Weighted Anderson clusters for a spin-½ Heisenberg strip with four sites, one triangle, one pentagon and one pendant spin per cell

Each cell n ∈ ℤ has spins aₙ, bₙ, cₙ and dₙ of length ½ (ħ = 1), and

H = Σₙ [−0.75 (aₙ·bₙ + bₙ·cₙ + bₙ·bₙ₊₁ + dₙ·dₙ₊₁) + aₙ·dₙ + dₙ·aₙ₊₁].

Bound the ground-state energy per cell, e, by sharing each coupling among its copies in a finite cluster, equally and then optimally.

Gaps and percentage ranges come from the printed, rounded bounds, and the ranges are rounded outwards (lower ends down, upper ends up).

If the translates of K add up to H, then e is at least K's lowest level. All bounds are verified and rounded outwards. On the consecutive sites d₁, a₂, b₂, c₂, d₂, a₃, b₃ (written d₁…b₃), equal shares give

K = −(3/8) (a₂·b₂ + a₃·b₃) + a₂·d₂ + (1/2) (d₁·a₂ + d₂·a₃) − (3/4) (b₂·c₂ + b₂·b₃ + d₁·d₂).

The sectors of K begin at −1.350 for total spin ½ (14 multiplets), −1.6511 for 3/2 (14), −1.411 for 5/2 (6) and −0.25 for 7/2 (1). So e ≥ −1.652.

The lowest multiplet has ⟨a₂·b₂⟩ = 0.15 and ⟨a₃·b₃⟩ = 0.21; ⟨d₁·a₂⟩ = −0.464 and ⟨d₂·a₃⟩ = −0.435. To first order, moving part of a positive coupling to a copy with a higher mean, or of a negative coupling to a copy with a lower mean, raises the level. Optimizing and rounding gives

K = −0.75 a₂·b₂ + a₂·d₂ + 0.5 d₁·a₂ + 0.5 d₂·a₃ − 0.75 b₂·c₂ − 0.75 b₂·b₃ − 0.75 d₁·d₂.

The sectors of K begin at −1.401 for total spin ½, −1.642 for 3/2, −1.356 for 5/2 and −0.25 for 7/2. So e ≥ −1.642.

Matrix-product states of bond dimension χ give e ≤ −1.500 (χ = 2), −1.523 (χ = 4), −1.525 (χ = 8) and −1.526 (χ = 16 to 48). For 12 of the 26 clusters tried, picked by their results, the table has the lower bound with equal shares, that level's total spin, and the bound with optimized shares. A gap is the distance to −1.526 as a fraction of |e| ≈ 1.526.

cluster | spins | states | equal shares | total spin | gap | optimized | gap | time
d₁…b₃ | 7 | 128 | −1.652 | 3/2 | 8.3% | −1.642 | 7.6% | 0.03 s
a₁…d₂ | 8 | 256 | −1.650 | 2 | 8.1% | −1.641 | 7.5% | 0.05 s
a₁…a₃ | 9 | 512 | −1.606 | 5/2 | 5.2% | −1.584 | 3.8% | 0.08 s
a₁…b₃ | 10 | 1024 | −1.602 | 3 | 5.0% | −1.583 | 3.7% | 0.1 s
b₁…c₃ | 10 | 1024 | −1.648 | 3 | 8.0% | −1.639 | 7.4% | 0.1 s
c₁…d₃ | 10 | 1024 | −1.628 | degenerate | 6.7% | −1.598 | 4.7% | 0.09 s
d₁…a₄ | 10 | 1024 | −1.592 | 2 | 4.3% | −1.573 | 3.1% | 0.1 s
d₁…b₄ | 11 | 2048 | −1.595 | 5/2 | 4.5% | −1.569 | 2.8% | 0.3 s
a₁…d₃ | 12 | 4096 | −1.595 | 3 | 4.5% | −1.569 | 2.8% | 0.8 s
a₁…a₄ | 13 | 8192 | −1.581 | 7/2 | 3.6% | −1.552 | 1.7% | 2 s
d₁…a₅ | 14 | 16384 | −1.573 | 3 | 3.1% | −1.550 | 1.6% | 14 s
a₁…b₄ | 14 | 16384 | −1.578 | 4 | 3.4% | −1.550 | 1.6% | 9 s

So −1.550 ≤ e ≤ −1.526. The lower bound comes from the row a₁…b₄, whose shares are listed below. Optimized, d₁…b₄ already beats the −1.573 of 14 spins with equal shares. The cluster b₁…c₃, which cuts a₁·b₁, a₁·d₁, b₀·b₁, d₀·d₁ on the left and a₃·d₃, b₃·b₄, d₂·d₃ on the right, leaves an optimized gap of 0.113, which is 2.4 times the 0.047 of d₁…a₄, which cuts a₁·d₁, b₁·b₂, d₀·d₁ on the left and a₄·b₄, a₄·d₄, b₃·b₄, d₃·d₄ on the right. On d₁…b₄ optimizing gains 0.026. With the rest kept equal, reweighting aₙ·bₙ, bₙ·cₙ, bₙ·bₙ₊₁ and dₙ·dₙ₊₁ alone recovers 46% of the unrounded gain; aₙ·dₙ and dₙ·aₙ₊₁ alone, 55% (separate gains need not add up).

On a₁…b₄, the rounded shares below, listed from left to right, prove e ≥ −1.550. At the optimum, some state of the lowest level gives all copies of a term one mean. The means are uncertified.

term | copies' means at equal shares | new shares | common mean at the optimum | trial state
aₙ·bₙ | 0.20, 0.18, 0.18, 0.20 | 0.07, −0.445, −0.445, 0.07 | 0.194 | 0.198
aₙ·dₙ | −0.51, −0.43, −0.41 | 0.13, 0.54, 0.33 | −0.435 | −0.424
dₙ·aₙ₊₁ | −0.42, −0.43, −0.52 | 0.33, 0.54, 0.13 | −0.435 | −0.424
bₙ·cₙ | 0.25, 0.25, 0.25 | 0, −0.37, −0.38 | 0.247 | 0.248
bₙ·bₙ₊₁ | 0.25, 0.25, 0.25 | −0.38, 0.01, −0.38 | 0.245 | 0.249
dₙ·dₙ₊₁ | 0.21, 0.21 | −0.38, −0.37 | 0.221 | 0.210

The classical energy is −1.25, so fluctuations deepen it by 22.0 to 24.0%. Linear spin-wave theory gives −1.4820, above [−1.550, −1.526].

With coupling J on aₙ·bₙ, bₙ·cₙ, bₙ·bₙ₊₁ and dₙ·dₙ₊₁, the cluster d₁…b₃ has these rounded best shares. The upper bounds use χ ≤ 16.

J | equal-share bound | shares of aₙ·bₙ | dₙ·aₙ₊₁ | e ≥ | e ≤
−0.375 | −1.312 | −0.35, −0.025 | 0.6, 0.4 | −1.307 | −1.193
−1.125 | −2.002 | −1, −0.125 | 0.5, 0.5 | −1.989 | −1.870
−1.5 | −2.359 | −1.5, 0 | 0.5, 0.5 | −2.343 | −2.221
−2.25 | −3.083 | −2.25, 0 | 0.5, 0.5 | −3.064 | −2.937